TE gap above band 1 of a hexagonal photonic crystal of round holes, with plane group p31m

Light in the plane of an infinite crystal obeys −∇·(∇H/ε) = (2πν)² H, for the field perpendicular to the plane, where ν is 1 over the vacuum wavelength. The cell is spanned by two unit vectors 120° apart. With centres in fractional coordinates, ε = 1 in discs of radius 0.07 centred at (0, 2/3), (1/3, 1/3) and (2/3, 0); ε = 1 in discs of radius 0.15 centred at (0, 0.2), (0.2, 0) and (0.8, 0.8); and ε = 12 elsewhere. Bound max ν₁(k) and min ν₂(k) over the Brillouin zone.

Bounds, including that on |k|, are rounded outwards (lower ones down, upper ones up). So are the percentages that bound gap/midgap, which come from the printed bounds on ν.

Wave vectors are listed in the reciprocal basis, so exp(2πi G·r) is periodic for integers G = (h, j), and |G|² = (4/3)[h² + hj + j²]. The discs fill f = 3×π×0.07²/(√3/2) ≈ 0.05333 and 3×π×0.15²/(√3/2) ≈ 0.2449 of the cell. So 1/ε has mean 0.3567 and Fourier coefficients (11/12) × Σ f F S, where F = 2J₁(x)/x at x = 2π|G| × radius, and S is the mean of exp(−2πi G·r) over the centres. These are the first few, with each entry calculated from unrounded values:

G | G² | x | F | S | coefficient
(1, 0) | 4/3 | 0.51, 1.09 | 0.968, 0.859 | 0, 0.539 | 0.1040
(1, 1) | 4 | 0.88, 1.88 | 0.906, 0.617 | −0.5 + 0.866i, −0.064 − 0.438i | −0.0310 − 0.0223i
(2, 0) | 16/3 | 1.02, 2.18 | 0.876, 0.514 | 0, −0.206 | −0.0238
(2, 1) | 28/3 | 1.34, 2.88 | 0.791, 0.266 | 0, −0.436 − 0.709i | −0.0260 − 0.0423i
(3, 0) | 12 | 1.52, 3.26 | 0.737, 0.144 | 1, −0.206 | 0.0293
(2, 2) | 16 | 1.76, 3.77 | 0.660, 0.013 | −0.5 − 0.866i, −0.436 − 0.709i | −0.0174 − 0.0301i
(3, 1) | 52/3 | 1.83, 3.92 | 0.636, −0.019 | 0, −0.064 − 0.438i | 0.0003 + 0.0018i

Write [g] for a function's matrix in the kept plane waves. Ritz's method, with [1/ε], gives upper bounds. By Cauchy–Schwarz, multiplication by a positive g is at least the operator that is [1/g]⁻¹ on those waves and 0 on the rest. Apply that to g = 1/ε − 1/c, with a constant c > 12. The omitted waves then decouple and see ε = c. So replacing [1/ε] by 1/c + [1/g]⁻¹ gives lower bounds, so long as each omitted wave has |k + G|² ≥ cν².

For example, at k = (1/2, 0) keep the two waves with |k + G|² = 1/3, the next having 1. The better standing wave puts 0.2982 − 0.1135 of its squared gradient in the discs, so its Ritz value is ν² ≈ (1/3)×(0.1847/1 + 0.8153/12), and ν₁ ≤ 0.291. For ν = 0.177, c ≈ 31.92, and the replacement's smaller eigenvalue is 1/c + 1/(0.1847×1.0323 + 0.8153×19.229) ≈ 0.09435, at least ν²/|k|² ≈ 0.09399. So ν₁ ≥ 0.177 there.

Symmetry and time reversal leave 1/12 of the zone, a triangle with corners Γ = (0, 0), M = (1/2, 0) and K = (1/3, 1/3). There |k| ≤ 0.6667, so c = (least omitted |G| − 0.6667)²/0.41², rounded down, serves up to ν = 0.41. The usual inverse rule, [ε]⁻¹, is the limit c → ∞, which has no such guarantee. Where a coarse search puts the edges:

waves | next G² | c | ν₁ at K | ν₂ at M | ν₂ by the inverse rule | time
19 | 28/3 | 33.9 | [0.207, 0.254] | [0.211, 0.350] | 0.225 | 8 ms
61 | 76/3 | 113 | [0.213, 0.230] | [0.240, 0.312] | 0.243 | 17 ms
199 | 76 | 385 | [0.2156, 0.2246] | [0.245, 0.287] | 0.246 | 0.2 s
595 | 676/3 | 1224 | [0.2160, 0.2205] | [0.247, 0.266] | 0.247 | 2.0 s

With 595 waves, the symmetry points and corners have:

k | vacuum ν² | ν₁ | ν₂
Γ | 0, 4/3 (×6) | [0.000, 0.001] | [0.381, 0.391]
M | 1/3 (×2) | [0.190, 0.196] | [0.247, 0.266]
K | 4/9 (×3) | [0.216, 0.221] | [0.270, 0.289]

The quadratic form is convex in k. So on a triangle, the top Ritz value in the centre's lowest state is greatest at a corner, and bounds ν₁ from above. Five triangles give ν₁ ≤ 0.260:

corners | its ν there
Γ, (1/4, 0), (1/6, 1/6) | 0.093, 0.124, 0.146
(1/6, 1/6), (1/3, 1/12), (1/4, 1/4) | 0.139, 0.175, 0.196
(1/4, 0), M, (1/6, 1/6) | 0.126, 0.238, 0.149
(1/4, 1/4), (1/3, 1/12), K | 0.192, 0.189, 0.252
(1/3, 1/12), M, K | 0.189, 0.216, 0.260

For ν₂, take the lower-bound form, replace it by its tangent in k at the centre, and add a large penalty, of rank one, on its own lowest state there. The least eigenvalue is then at most ν₂², and concave in k, so it's least at a corner. Five triangles give ν₂ ≥ 0.221:

corners | its ν there
Γ, (1/4, 0), (1/6, 1/6) | 0.377, 0.321, 0.321
(1/6, 1/6), (1/3, 1/12), K | 0.321, 0.275, 0.223
(1/4, 0), (1/3, 1/12), (1/6, 1/6) | 0.322, 0.275, 0.326
(1/4, 0), M, (1/3, 1/12) | 0.316, 0.221, 0.278
(1/3, 1/12), M, K | 0.269, 0.234, 0.235

Now bisect the worst cell repeatedly, each half keeping its parent's bound if that is better.

triangles | max ν₁ ≤ | min ν₂ ≥ | gap/midgap ≥ | time
1 + 1 | 0.290 | 0.176 | not proved | 1.7 s
5 + 5 | 0.260 | 0.221 | not proved | 8.9 s
20 + 20 | 0.222 | 0.246 | 10.2% | 36 s
80 + 80 | 0.221 | 0.247 | 11.1% | 120 s

So 0.221 < ν < 0.247 has no TE mode. Conversely ν₁ ≥ 0.216 at K and ν₂ ≤ 0.266 at M, which encloses both edges and limits the ratio to 20.8%. Before rounding, the cutoff's uncertainty in those two levels makes up nearly all of the enclosures' combined width. Those two Ritz states hold 95% and 72% of their electric energy where ε = 12.

TM modes fill this gap: band 2 runs from below 0.205 at M to above 0.337 at Γ.

With 301 waves and other sizes:

radius | max ν₁ | min ν₂
0.055, 0.135 | [0.209, 0.215] | [0.223, 0.242]
0.065, 0.145 | [0.213, 0.220] | [0.238, 0.264]
0.075, 0.155 | [0.218, 0.226] | [0.256, 0.291]
0.085, 0.165 | [0.223, 0.233] | [0.279, 0.321]

Raising ε anywhere lowers every frequency, so 0.226 < ν < 0.238 stays free of TE modes even if each radius errs independently by up to 0.005.